Which importance score picks the best cubic operators

Example 1: BAs at 2.25 Å (triplet), in cc-pVDZ

BAs, with its nuclei 2.25 Å apart along z. We keep 8 electrons in 26 localized ROHF/cc-pVDZ orbitals of the triplet, and freeze 30 core electrons. Filled in Hartree–Fock: 1 = σ(B–As), 2 = πx(B–As), 3 = s(As). Half filled: 4 = σ′(B–As), 5 = py(As). Empty: 6 = py(B), 7 = σ*(B–As), 8 = πx*(B–As). Outer (empty, and beyond the valence shells): 9–17 = s, px, py, pz, dxy, dyz, dz², dxz, dx²−y² on B; 18–26 = s, px, py, pz, dxy, dyz, dz², dxz, dx²−y² on As.

H is the Hamiltonian in these orbitals, defined by its integrals rounded to doubles, and E₀ is its lowest triplet energy, in this finite basis and not the continuum. Energies are in millihartree, measured from the Hartree–Fock energy, rounded to −2258.69189 hartree. Hartree–Fock means the solution that our iterations reach, which need not be the lowest. Bounds are proved, rounding errors included, and other numbers are only computed. The bounds are rounded outwards, and the windows between them come from the printed numbers. A solve can stop short of its optimum, usually by under 0.1 millihartree, so two solves of the same program can differ slightly.

A lower bound L comes from a semidefinite program that writes H − L as a sum of squares, plus terms that vanish at this electron number and spin. The P, Q and G conditions supply the squares O†O in which O is a sum of terms a_p a_q (P), of terms a†_p a†_q (Q), or of terms a†_p a_q and a constant (G). The T2′ condition supplies (C + u)†(C + u) + (C + v)(C + v)†, whose three-body parts cancel. Here C is a sum of cubic terms a†_p a_q a_r, and u and v are sums of single annihilators. We take the state with S_z = S, and use the terms of T2′ that change S_z by ½. The dual program minimizes the energy over one- and two-electron density matrices that give the vanishing terms a zero mean and no allowed square a negative one. No real state need have these relaxed density matrices. A square's mean is a quadratic form in its coefficients, so each condition says that this form's matrix has no negative eigenvalue. To write it, we normal-order the terms with respect to Hartree–Fock, and count distinct products of spin-orbital operators as orthonormal.

An upper bound comes from a trial state, for which we try two or more choices of orbitals and starting point, suggested by a rough solve with T2′, and keep the most promising. Apart from the bound, we compute the state's second-order perturbation correction, from a random sample of its terms if there are too many to sum.

A selected-CI trial state of about 2 million determinants in localized orbitals gives E₀ ≤ −195.0, and second-order perturbation theory would lower its energy by 0.05. P, Q and G give E₀ ≥ −253.1, so the window between the bounds is 58.1 wide.

The whole T2′ matrix has rows for 26³ = 17576 index triples pqr. It gives E₀ ≥ −199.8, a window of 4.8. We now start from no triples, and add them in batches. In each round every score below proposes the remaining triples that it ranks highest, we solve with each proposal, and we keep the one that gains most. The batches' sizes are drawn at random, first as 2% to 4% of all triples and then as 45% to 90% of those that we have, and rounded to one figure. We stop once we have 97% of the whole matrix's gain, or when the next batch, before rounding, would take us past 70% of its triples. The triples pqr and prq go together, with the larger of their scores. We work out the scores with energies in hartree, and add 10⁻⁷ d_p d_q d_r to break ties. Here d_p is how far the trial state's occupation of p lies from Hartree–Fock's, plus 1 if p is half filled, and Γ_ps,qr = Σ_στ ⟨a†_pσ a†_sτ a_rτ a_qσ⟩ is the two-electron density matrix.
- least change: the least of d_p, d_q and d_r.
- median change: the median of d_p, d_q and d_r.
- product: d_p d_q d_r.
- occupied indices: how many of p, q and r are occupied in Hartree–Fock.
- exchange: the exchange integral (pq|qp) times d_r.
- discrepancy: the sum over s of the squared difference between the present relaxed Γ_ps,qr and the trial state's.

In order of the orbitals, d = 0.096, 1.034, 0.050, 1.811, 1.014, 0.066, 0.122, 0.083, 0.012, 0.002, 0.001, 0.005, 0.001, 0.006, 0.008, 0.006, 0.001, 0.005, 0.005, 0.005, 0.005, 0.009, 0.010, 0.010, 0.010, 0.009.

Before trying a change, we find the lowest and the fifth-lowest eigenvalue of the enlarged T2′ matrix at the present relaxed density matrices, in thousandths. A negative eigenvalue is a violation, and any above −0.05 is shown as 0. For each proposal we also give its two highest triples, and its commonest patterns. A pattern such as e†ff says that p is an empty valence orbital and q and r are filled, and h is half filled, and o is outer.

Round 1, with a batch of at most 700 triples.
score | highest triples | patterns | lowest eigenvalue | fifth
least change | (4,4,4) (2,4,4) | f†fe 7.7%, e†fe 7.7% | −54.6 | −32.2
median change | (4,4,4) (2,4,4) | h†ho 21%, f†ho 10%, h†fo 10% | −20.3 | −10.5
product | (4,4,4) (2,4,4) | h†ho 16% | −34.3 | −21.8
occupied indices | (4,4,4) (2,4,4) | h†ho 17% | −29.4 | −20.4
exchange | (15,15,4) (13,13,4) | o†ho 17% | −20.8 | −12.1
discrepancy | (3,4,3) (1,4,1) | o†fh 8.9% | −57.4 | −34.7
Gains (here and below, from the unrounded bounds), largest first: discrepancy 13.7, least change 8.2, occupied indices 5.0, product 3.9, exchange 2.4, median change 1.1.
The best proposal makes 700 triples and gives E₀ ≥ −239.4, a window of 44.4.

Round 2, with a batch of at most 400 triples.
score | highest triples | patterns | lowest eigenvalue | fifth
least change | (4,2,2) (5,4,4) | e†fe 7.5% | −17.3 | −10.3
median change | (5,4,4) (4,23,4) | h†ho 24%, h†fo 15%, f†ho 14% | −12.1 | −5.7
product | (5,4,4) (4,2,2) | h†ho 20%, f†ho 12%, h†fo 12% | −18.1 | −9.6
occupied indices | (5,4,4) (4,2,2) | h†ho 22%, h†fo 13%, f†ho 13% | −15.5 | −6.4
exchange | (15,15,4) (13,13,4) | o†ho 27%, o†fo 13%, e†ho 11% | −12.3 | −4.9
discrepancy | (2,5,5) (5,2,2) | f†eo 16%, o†fh 12%, f†oo 10% | −21.3 | −10.1
Gains, largest first: discrepancy 10.3, product 6.7, occupied indices 6.7, exchange 6.6, least change 4.9, median change 4.9.
The best proposal makes 1099 triples and gives E₀ ≥ −229.1, a window of 34.1.

Round 3, with a batch of at most 700 triples.
score | highest triples | patterns | lowest eigenvalue | fifth
least change | (2,5,4) (4,5,2) | e†eo 7.7% | −6.6 | −3.4
median change | (4,23,4) (4,25,4) | h†ho 14% | −6.7 | −3.4
product | (2,5,4) (5,4,2) | h†ho 14%, f†ho 11%, h†fo 11% | −6.9 | −3.8
occupied indices | (2,5,4) (4,5,2) | h†fo 20%, f†ho 19%, h†ho 14% | −6.3 | −3.6
exchange | (15,15,4) (13,13,4) | o†ho 27%, o†fo 13% | −5.7 | −3.4
discrepancy | (22,4,2) (24,2,1) | f†oo 16% | −10.9 | −5.0
Gains, largest first: discrepancy 9.5, exchange 8.6, product 6.3, occupied indices 6.1, median change 5.6, least change 4.5.
The best proposal makes 1799 triples and gives E₀ ≥ −219.6, a window of 24.6.

Round 4, with a batch of at most 1000 triples.
score | highest triples | patterns | lowest eigenvalue | fifth
least change | (2,5,4) (4,5,2) | o†eo 9.6% | −4.5 | −3.3
median change | (4,26,4) (26,4,4) | e†ho 10%, h†fo 10% | −5.1 | −2.9
product | (2,5,4) (5,4,2) | e†ho 14%, o†he 12%, h†fo 12% | −5.6 | −3.3
occupied indices | (2,5,4) (4,5,2) | f†fo 20%, h†fo 16%, f†ho 14% | −5.6 | −2.8
exchange | (15,15,4) (13,13,4) | o†ho 33%, o†fo 17%, o†eo 11% | −5.8 | −3.3
discrepancy | (13,2,2) (2,13,13) | f†oo 14%, o†fe 10% | −6.9 | −4.0
Gains, largest first: discrepancy 8.9, exchange 8.3, product 6.3, least change 5.6, occupied indices 5.6, median change 5.5.
The best proposal makes 2799 triples and gives E₀ ≥ −210.7, a window of 15.7.

Round 5, with a batch of at most 2000 triples.
score | highest triples | patterns | lowest eigenvalue | fifth
least change | (2,7,5) (5,7,2) | o†oo 16%, o†eo 14%, o†fo 14% | −4.2 | −2.6
median change | (26,4,4) (4,22,4) | e†eo 12%, e†fo 11% | −4.4 | −2.0
product | (4,8,5) (5,8,4) | o†ho 23% | −3.7 | −2.4
occupied indices | (1,5,2) (3,5,2) | o†ho 24% | −3.6 | −2.4
exchange | (13,13,4) (17,17,4) | o†ho 35%, o†fo 19% | −3.7 | −2.8
discrepancy | (22,7,5) (25,7,5) | o†fo 13%, f†oo 12%, e†oo 11% | −3.7 | −3.3
Gains, largest first: exchange 6.8, discrepancy 6.4, median change 4.7, product 4.5, least change 4.4, occupied indices 4.1.
The best proposal makes 4799 triples and gives E₀ ≥ −203.9, a window of 8.9.

Round 6, with a batch of at most 4000 triples.
score | highest triples | patterns | lowest eigenvalue | fifth
least change | (5,8,7) (4,8,6) | o†oo 31%, o†eo 16%, o†fo 14% | −1.8 | −1.2
median change | (4,26,2) (4,22,2) | o†eo 18%, o†fo 15%, o†oo 14% | −1.9 | −1.3
product | (4,26,2) (4,22,2) | o†fo 16%, o†ho 15%, o†eo 14% | −1.7 | −1.2
occupied indices | (4,26,2) (4,22,2) | o†fo 37%, f†oo 16%, o†ho 15% | −1.3 | −0.8
exchange | (18,9,4) (8,17,6) | o†eo 22%, o†fo 20%, o†oo 15% | −1.8 | −1.3
discrepancy | (6,25,22) (8,25,7) | o†fo 18%, o†eo 14%, e†oo 13% | −2.6 | −1.4
Gains, largest first: discrepancy 3.1, exchange 2.9, median change 2.7, product 2.5, least change 2.3, occupied indices 2.2.
The best proposal makes 8799 triples and gives E₀ ≥ −200.8, a window of 5.8.

So 50% of the triples gain 52.3 of the possible 53.3, or 98%.

Example 2: AlAs at 3.00 Å (triplet), in 6-31G*

The definitions and methods carry over from above, with every symbol now referring to this example.

AlAs, with its nuclei 3.00 Å apart along z. We keep 8 electrons in 31 localized ROHF/6-31G* orbitals of the triplet, and freeze 38 core electrons. Filled in Hartree–Fock: 1 = s(Al), 2 = s(As), 3 = px(As). Half filled: 4 = σ(Al–As), 5 = py(As). Empty: 6 = px(Al), 7 = py(Al), 8 = σ*(Al–As). Outer (empty, and beyond the valence shells): 9–17 = s, px, py, pz, dxy, dyz, dz², dxz, dx²−y² on Al; 18–31 = s, px, py, pz, dxy, dyz, dz², dxz, dx²−y², dxy′, dyz′, dz²′, dxz′, dx²−y²′ on As.

Energies are in millihartree, measured from the Hartree–Fock energy, rounded to −2475.73958 hartree.

A selected-CI trial state of about 1.9 million determinants in natural orbitals gives E₀ ≤ −178.3, and second-order perturbation theory would lower its energy by 0.05. P, Q and G give E₀ ≥ −215.6, so the window between the bounds is 37.3 wide.

The whole T2′ matrix has rows for 31³ = 29791 index triples pqr. It gives E₀ ≥ −179.8, a window of 1.5. We now start from no triples, and add them in batches. Here d_p is how far the trial state's occupation of p lies from Hartree–Fock's, plus 1 if p is half filled.
- occupied annihilators: how many of q and r are occupied in Hartree–Fock.
- amplitudes: the sum over s of the squared first-order amplitude (pq|sr)/(|f_p − f_q| + |f_s − f_r|), with f the diagonal of the spin-averaged Fock matrix, when q and r are occupied and p and s empty or the reverse.
- eigenvectors: the squared coefficient of the triple in the ten lowest eigenvectors of the whole T2′ matrix at the present relaxed density matrices, each weighted by the size of its eigenvalue, and averaged over pqr and prq.

In order of the orbitals, d = 0.106, 0.047, 1.034, 1.868, 1.012, 0.066, 0.047, 0.103, 0.006, 0.004, 0.003, 0.004, 0.001, 0.005, 0.006, 0.005, 0.001, 0.007, 0.009, 0.007, 0.006, 0.009, 0.010, 0.011, 0.010, 0.009, 0.001, 0.001, 0.001, 0.001, 0.001.

Round 1, with a batch of at most 1000 triples.
score | highest triples | patterns | lowest eigenvalue | fifth
least change | (4,4,4) (3,4,4) | f†fe 5.4%, e†fe 5.4% | −43.7 | −27.8
median change | (4,4,4) (3,4,4) | h†ho 18%, f†ho 12%, h†fo 12% | −26.2 | −16.3
occupied indices | (4,4,4) (3,4,4) | h†ho 17%, f†ho 12%, h†fo 11% | −27.7 | −19.9
occupied annihilators | (4,4,4) (3,4,4) | o†fh 28%, o†ff 21% | −28.4 | −12.9
exchange | (29,29,4) (28,28,4) | o†ho 29%, o†fo 13% | −10.6 | −5.5
amplitudes | (8,4,4) (4,8,8) | f†eo 16%, o†fh 16%, h†oo 15% | −15.9 | −2.3
eigenvectors | (1,1,1) (1,4,1) | f†fo 7.0% | −58.2 | −33.6
Gains (here and below, from the unrounded bounds), largest first: eigenvectors 15.9, occupied annihilators 12.6, least change 6.4, occupied indices 6.1, median change 3.3, amplitudes 2.2, exchange 1.9.
The best proposal makes 1000 triples and gives E₀ ≥ −199.7, a window of 21.4.

Round 2, with a batch of at most 500 triples.
score | highest triples | patterns | lowest eigenvalue | fifth
least change | (3,4,4) (5,4,4) | f†eo 6.0%, e†fo 6.0%, e†eo 6.0% | −3.2 | −1.2
median change | (3,4,4) (5,4,4) | h†ho 23%, h†fo 15%, o†fh 14% | −2.3 | −0.9
occupied indices | (3,4,4) (5,4,4) | h†ho 22%, h†fo 13%, o†hh 13% | −3.1 | −1.1
occupied annihilators | (3,4,4) (5,4,4) | o†fh 46%, o†ff 20%, o†hh 17% | −4.0 | −1.7
exchange | (29,29,4) (28,28,4) | o†ho 34%, o†fo 15% | −2.7 | −1.4
amplitudes | (8,4,3) (6,1,1) | f†eo 19%, o†fh 18%, h†eo 12% | −4.8 | −2.8
eigenvectors | (5,4,4) (7,6,5) | o†ho 16%, e†fo 13%, o†fo 13% | −4.7 | −3.1
Gains, largest first: amplitudes 4.3, eigenvectors 3.6, occupied annihilators 3.3, exchange 2.0, occupied indices 1.3, least change 1.1, median change 0.96.
The best proposal makes 1500 triples and gives E₀ ≥ −195.3, a window of 17.0.

Round 3, with a batch of at most 1000 triples.
score | highest triples | patterns | lowest eigenvalue | fifth
least change | (3,4,4) (5,4,4) | o†eo 8.6% | −5.4 | −2.0
median change | (3,4,4) (5,4,4) | h†fo 17%, f†ho 16%, h†ho 15% | −5.2 | −1.4
occupied indices | (3,4,4) (5,4,4) | h†fo 21%, f†ho 20%, h†ho 15% | −5.0 | −2.2
occupied annihilators | (3,4,4) (5,4,4) | o†fh 16%, h†ho 14%, o†ff 14% | −5.5 | −1.8
exchange | (29,29,4) (28,28,4) | o†ho 40%, o†fo 17% | −4.5 | −2.0
amplitudes | (11,5,4) (18,5,1) | f†oo 33%, h†oo 29%, o†fh 11% | −3.4 | −1.6
eigenvectors | (3,23,3) (3,25,3) | o†ho 16%, o†fo 16%, o†eo 11% | −5.4 | −3.3
Gains, largest first: eigenvectors 6.6, occupied annihilators 6.3, exchange 5.4, occupied indices 4.8, median change 4.6, least change 4.5, amplitudes 2.7.
The best proposal makes 2500 triples and gives E₀ ≥ −188.8, a window of 10.5.

Round 4, with a batch of at most 2000 triples.
score | highest triples | patterns | lowest eigenvalue | fifth
least change | (5,4,4) (3,5,4) | o†oo 14%, o†eo 11% | −1.6 | −1.0
median change | (5,4,4) (4,19,4) | o†he 9.0% | −1.9 | −1.1
occupied indices | (5,4,4) (3,5,4) | f†fo 15%, h†fo 11%, f†ho 11% | −2.1 | −1.5
occupied annihilators | (5,4,4) (3,5,4) | o†ho 17% | −2.2 | −1.5
exchange | (29,29,4) (28,28,4) | o†ho 35%, o†fo 19% | −1.7 | −1.4
amplitudes | (11,5,4) (18,5,1) | f†oo 40%, h†oo 29% | −2.8 | −1.4
eigenvectors | (19,19,3) (23,6,4) | o†fo 18%, o†ho 17%, o†oo 16% | −2.5 | −1.4
Gains, largest first: occupied annihilators 5.2, occupied indices 4.8, exchange 4.1, amplitudes 3.7, eigenvectors 3.7, median change 3.2, least change 2.3.
The best proposal makes 4499 triples and gives E₀ ≥ −183.6, a window of 5.3.

Round 5, with a batch of at most 3000 triples.
score | highest triples | patterns | lowest eigenvalue | fifth
least change | (5,8,6) (4,7,6) | o†oo 31%, o†eo 16%, o†fo 13% | −0.8 | −0.6
median change | (1,16,1) (1,14,1) | e†eo 11%, o†fo 10%, o†eo 10% | −1.0 | −0.6
occupied indices | (2,28,4) (4,28,2) | o†ho 26%, h†oo 18%, o†fo 15% | −1.1 | −0.6
occupied annihilators | (2,28,4) (4,28,2) | o†ho 44%, o†fo 36% | −1.1 | −0.7
exchange | (29,29,4) (28,28,4) | o†ho 27%, o†fo 23%, o†oo 18% | −1.3 | −0.7
amplitudes | (3,16,12) (4,12,10) | f†oo 38%, h†oo 26% | −1.4 | −0.6
eigenvectors | (9,12,4) (20,23,21) | o†oo 31%, o†eo 23%, o†fo 21% | −1.7 | −1.0
Gains, largest first: eigenvectors 2.3, exchange 2.2, occupied annihilators 1.7, median change 1.6, occupied indices 1.6, least change 1.3, amplitudes 1.3.
The best proposal makes 7498 triples and gives E₀ ≥ −181.3, a window of 3.0.

Round 6, with a batch of at most 6000 triples.
score | highest triples | patterns | lowest eigenvalue | fifth
least change | (5,8,6) (4,7,6) | o†oo 40%, o†eo 12%, o†fo 10% | −0.4 | −0.2
median change | (1,29,1) (1,28,1) | o†oo 20%, o†eo 14%, o†fo 12% | −0.4 | −0.2
occupied indices | (2,28,4) (4,28,2) | o†fo 27%, o†ho 21%, f†oo 19% | −0.5 | −0.3
occupied annihilators | (2,28,4) (4,28,2) | o†fo 38%, o†ho 21%, h†oo 12% | −0.4 | −0.2
exchange | (29,29,4) (28,28,4) | o†oo 25%, o†fo 19%, o†eo 16% | −0.3 | −0.2
amplitudes | (3,16,12) (4,12,10) | f†oo 21%, o†ho 17%, h†oo 15% | −0.7 | −0.4
eigenvectors | (16,10,5) (13,26,13) | o†oo 44%, o†fo 19%, o†eo 14% | −0.6 | −0.4
Gains, largest first: amplitudes 1.0, eigenvectors 0.98, exchange 0.92, occupied indices 0.91, median change 0.86, least change 0.85, occupied annihilators 0.85.
The best proposal makes 13498 triples and gives E₀ ≥ −180.2, a window of 1.9.

So 45% of the triples gain 35.4 of the possible 35.8, or 99%.